A four-state model of the spin population of S in MgS⁺, bounded by hand

MgS⁺ has a bond of 2.26 Å, with z pointing from Mg to S. Take the Coulomb Hamiltonian Ĥ of 7 electrons (20 more are frozen) in 8 orbitals: 7σ² 8σ² 3π³ of Hartree–Fock (ROHF) in cc-pVTZ, and the 4 virtual combinations closest to the ANO-RCC-MB space. A is the spin population of S, n↑ − n↓ on that atom for the largest S_z. Atomic orbitals are the valence ANO-RCC-MB functions, projected on the active orbitals and Löwdin-orthogonalized.

Keep only the ROHF determinant Φ and the normalized parts 8σ 3π → 9σ 4π of ĤΦ, 8σ → 9σ of AΦ and 8σ² → 9σ² of ĤΦ. In that order, rounding defines a finite model. With rows separated by semicolons, the energy above Φ's, in 0.01 Eh, is
H = [0, 4, −1, 3; 4, 68, 0, 4; −1, 0, 16, 1; 3, 4, 1, 60],
and A = 0.9571 + 0.01B, with
B = [0, 0, 21, 0; 0, −22, −1, 0; 21, −1, −68, −21; 0, 0, −21, 0].
Enclose ⟨B⟩ in the lowest eigenvector ψ of H, whose eigenvalue is E₀. Bounds are rounded outwards.

The bounds on s² and 2sΔ, and the second proof's energy U, are rounded up before they are used. Widths and the percentage come from the printed numbers.

Without its first row and column, H has Gershgorin discs that start at 68 − 4 = 64, 16 − 1 = 15 and 60 − 4 − 1 = 55. By interlacing, its second eigenvalue is at least β = 15. The discs of B give −111 ≤ B ≤ 21. A trial vector with mean energy U and variance σ² is within an angle of ψ whose sine s obeys s² ≤ σ²/(σ² + (β − U)²). If B has mean b and variance Δ² in it, splitting ψ along and across it gives b − 2sΔ − s²(b + 111) ≤ ⟨B⟩ ≤ b + 2sΔ + s²(21 − b).

Φ itself has U = b = 0, σ² = 4² + 1² + 3² = 26 and Δ² = 21² = 441. So s² ≤ 26/(26 + 15²) ≈ 0.104, 2sΔ ≤ 13.6, and ⟨B⟩ lies in [−26, 16].

First-order perturbation theory gives (1, −4/68, 1/16, −3/60), and 20 times that rounds to v = (20, −1, 1, −1). Then v·v = 403, Hv = (−8, 8, −5, −3) and Bv = (21, 21, 374, −21), so U = −170/403 ≈ −0.421836, σ² = 162/403 − U² ≈ 0.22404, b = 794/403 ≈ 1.970 and Δ² = 141199/403 − b² ≈ 346.5. So s² ≤ 0.22404/(0.22404 + 15.422²) ≈ 0.000942, 2sΔ ≤ 1.15, and ⟨B⟩ lies in [0.7, 3.2].

Correcting each entry but the first by its residual over H_ii − U gives (20, −1 − 7.6/68.4, 1 + 4.6/16.4, −1 + 3.4/60.4), and 5 times that rounds to v = (100, −6, 6, −5). Then v·v = 10097, Hv = (−45, −28, −9, −18) and Bv = (126, 126, 1803, −126), so U = −4296/10097 ≈ −0.425473, σ² = 3214/10097 − U² ≈ 0.13729, b = 23292/10097 ≈ 2.307 and Δ² = 3298437/10097 − b² ≈ 321.4. So s² ≤ 0.13729/(0.13729 + 15.425²) ≈ 0.000577, 2sΔ ≤ 0.862, and ⟨B⟩ lies in [1.3, 3.2].

A second proof needs no gap. If H + λB − L is positive, its mean in ψ gives λ⟨B⟩ ≥ L − E₀ ≥ L − U, with U = −0.4254 from the last v. Each L is just under the lowest eigenvalue of H + λB, found numerically, at the best of 12 round λ of each sign. For λ = 0.01 and L = −0.4052 that matrix is [0.4052, 4, −0.79, 3; 4, 68.1852, −0.01, 4; −0.79, −0.01, 15.7252, 0.79; 3, 4, 0.79, 60.4052]. Eliminating from the last row up, exactly but shown rounded, leaves [0.25621, 3.80134, −0.82924; 3.80134, 67.92032, −0.06231; −0.82924, −0.06231, 15.71487], then [0.21245, 3.79805; 3.79805, 67.92008], and finally 0.21245 − 3.79805²/67.92008 ≈ 6×10⁻⁵. All pivots are positive, so ⟨B⟩ ≥ (−0.4052 + 0.4254)/0.01 = 2.02.

For λ = −0.01 and L = −0.4539 that matrix is [0.4539, 4, −1.21, 3; 4, 68.6739, 0.01, 4; −1.21, 0.01, 17.1339, 1.21; 3, 4, 1.21, 60.4539]. Eliminating from the last row up, exactly but shown rounded, leaves [0.30503, 3.8015, −1.27005; 3.8015, 68.40924, −0.07006; −1.27005, −0.07006, 17.10968], then [0.21075, 3.7963; 3.7963, 68.40895], and finally 0.21075 − 3.7963²/68.40895 ≈ 8×10⁻⁵. All pivots are positive, so ⟨B⟩ ≤ (−0.4539 + 0.4254)/(−0.01) = 2.85.

The second proof's interval is 2.3 times narrower than the first proof's best. Together they put ⟨B⟩ in [2.02, 2.85], and this model's ⟨A⟩ in [0.9773, 0.9856]. Diagonalization (uncertified) gives E₀ = −0.4276, a second eigenvalue of 16.0 against β = 15, and ⟨B⟩ = 2.442, of whose size the width is 34%. With all ²B₂ states of these orbitals, ⟨A⟩ would be 1.020; the bounds cover neither the truncation nor the rounding.